The ground-state spin of Cr₇ as a pair of butterflies sharing a body site

All 7 sites are Cr³⁺ (s = 3/2). H = Σ J Sᵢ·Sⱼ over 10 bonds (model values, cm⁻¹):
J = 16 on 1–2, 2–3
J = 10 on 1–4, 1–5, 3–6, 3–7
J = 8 on 2–4, 2–5, 2–6, 2–7
Without diagonalizing, which total spin from 1/2 to 21/2 has the least energy E(S)? M is the total Sᶻ.

Bounds are rounded outwards (lower ones down, upper ones up). Differences and the percentage come from the printed bounds.

Lieb–Mattis fails on the loop 1–2–4–1, with its 3 antiferromagnetic bonds. A best collinear state turns 3, 4, 5 down and frustrates 1–2, 2–6, 2–7, for an energy −234 + 2×72 = −90 and |M| = 3/2. Others tie with it at |M| = 9/2.

S(A) sums the spins on the sites A, and a ⊗ b → c gives the sizes of two spins and of their sum. In a coupled state Sᵢ acts as gᵢS(A) (projection theorem), with g = 1 at first. Joining A to B adds the energy K times the product S(A)·S(B), where K = Σ J gᵢgⱼ over the bonds between them:
  Align S(1,6,7) to 9/2: g = 1/3.
  Align S(3,4,5) to 9/2: g = 1/3.
  S(1,6,7) with S(3,4,5), 9/2 ⊗ 9/2 → 3: product (12 − 24.75 − 24.75)/2 = −18.75, K = 4×10×(1/3)×(1/3) = 40/9, energy −250/3; g scales by 1/2 and 1/2.
  S(1,3…7) with S₂, 3 ⊗ 3/2 → 3/2: product (3.75 − 12 − 3.75)/2 = −6, K = 2×16×(1/6) + 4×8×(1/6) = 32/3, energy −64.
So min E ≤ −250/3 − 64 = −442/3, with S = 3/2. A matrix-product state certifies E(7/2) ≤ −158.18. Any sector with a lower bound above that is out.

Split H − 36M into solvable pieces, whose minima add up to a lower bound. M′ is a piece's own M:
  4 S₁·S(4,5) − 18M′ is least at 3/2 ⊗ 3 → 7/2: 4×0 − 18×(7/2) = −63; likewise S₃·S(6,7)
  (2/3) S₂·S(1,3,4) is least at 3/2 ⊗ 9/2 → 3: (2/3)×(−33/4) = −11/2; likewise S₂·S(1,3,5), S₂·S(1,3,6) and S₂·S(1,3,7)
  (4/3) S₂·S(1,3…7) is least at 3/2 ⊗ 9 → 15/2: (4/3)×(−15) = −20
  3 S(1,2,4)² − 9M′ is least at spin 1/2: 3×(3/4) − 9×(1/2) = −9/4; likewise S(1,2,5)², S(2,3,6)² and S(2,3,7)²
Bonds in several pieces get their full J: 2×6 + 4/3 + 4×2/3 = 16 on 1–2; 6 + 4 = 10 on 1–4; 6 + 4/3 + 2/3 = 8 on 2–4 (and bonds equivalent by symmetry). The pieces' fields total 18 + 2×9 = 36 on 1, 3; 4×9 = 36 on 2; 18 + 9 = 27 on 4, 5, 6, 7. The field missing on single spins costs at most 4×9×(3/2) = 54. Subtract the squares' s(s+1) terms, 135. The sum is −2×63 − 4×11/2 − 20 − 4×9/4 − 54 − 135 = −366, so at M = S, E(S) ≥ −366 + 36S. That reaches −158.18 at S ≈ 5.77, and excludes S ≥ 13/2.

A moment bound minimizes ⟨H⟩ requiring only ⟨O†O⟩ ≥ 0 for spin polynomials O of a given degree (at degree 3, scalars and vectors on connected sites), and that S² acts as S(S+1) in the moments used. Optimality adds two facts about a sector's lowest state: ⟨[H, Sᵢ·Sⱼ×Sₖ]⟩ = 0, and ⟨[O, [H, O]]⟩ ≥ 0 for O = Σ c Sᵢ·Sⱼ. Certified bounds on E(S) (costs are for S = 7/2), with a dash where one wasn't run:
S | multiplets | degree 1 (7 moments, <0.1 s) ≥ | degree 2 (61, <0.1 s) ≥ | + optimality (61, <0.1 s) ≥ | + degree 3 (219, 0.3 s) ≥ | trial ≤
1/2 | 210 | −194.14 | −157.87 | – | – | –
3/2 | 364 | −197.24 | −161.24 | −160.90 | −158.16 | −157.52
5/2 | 426 | −198.01 | −163.15 | −162.59 | −159.52 | −157.66
7/2 | 400 | −198.01 | −161.30 | −160.93 | −158.49 | −158.18
9/2 | 315 | −196.47 | −150.47 | −150.28 | −148.04 | −147.10
11/2 | 210 | −186.00 | −130.41 | – | – | –
The spins not listed are already excluded.

Degree 1 removes none; degree 2 removes S = 1/2, 9/2 and 11/2; optimality removes none; degree 3 removes S = 3/2. E(7/2) is enclosed to 0.31 cm⁻¹ (0.20% of 158.18). The bounds don't decide between S = 5/2 and 7/2. The trial energy for S = 5/2 is 0.52 cm⁻¹ above that for 7/2, and E(5/2) is enclosed to 1.86. The collinear 3/2 and 9/2 are ruled out.

Uncertified mean ⟨Sᶻᵢ⟩ at M = S = 7/2 in the last relaxation (trial state in brackets): −0.44 (−0.43) on {1,3}, −0.61 (−0.63) on {2}, 1.25 (1.25) on {4,5,6,7}. Over all sites they add up to M, apart from rounding.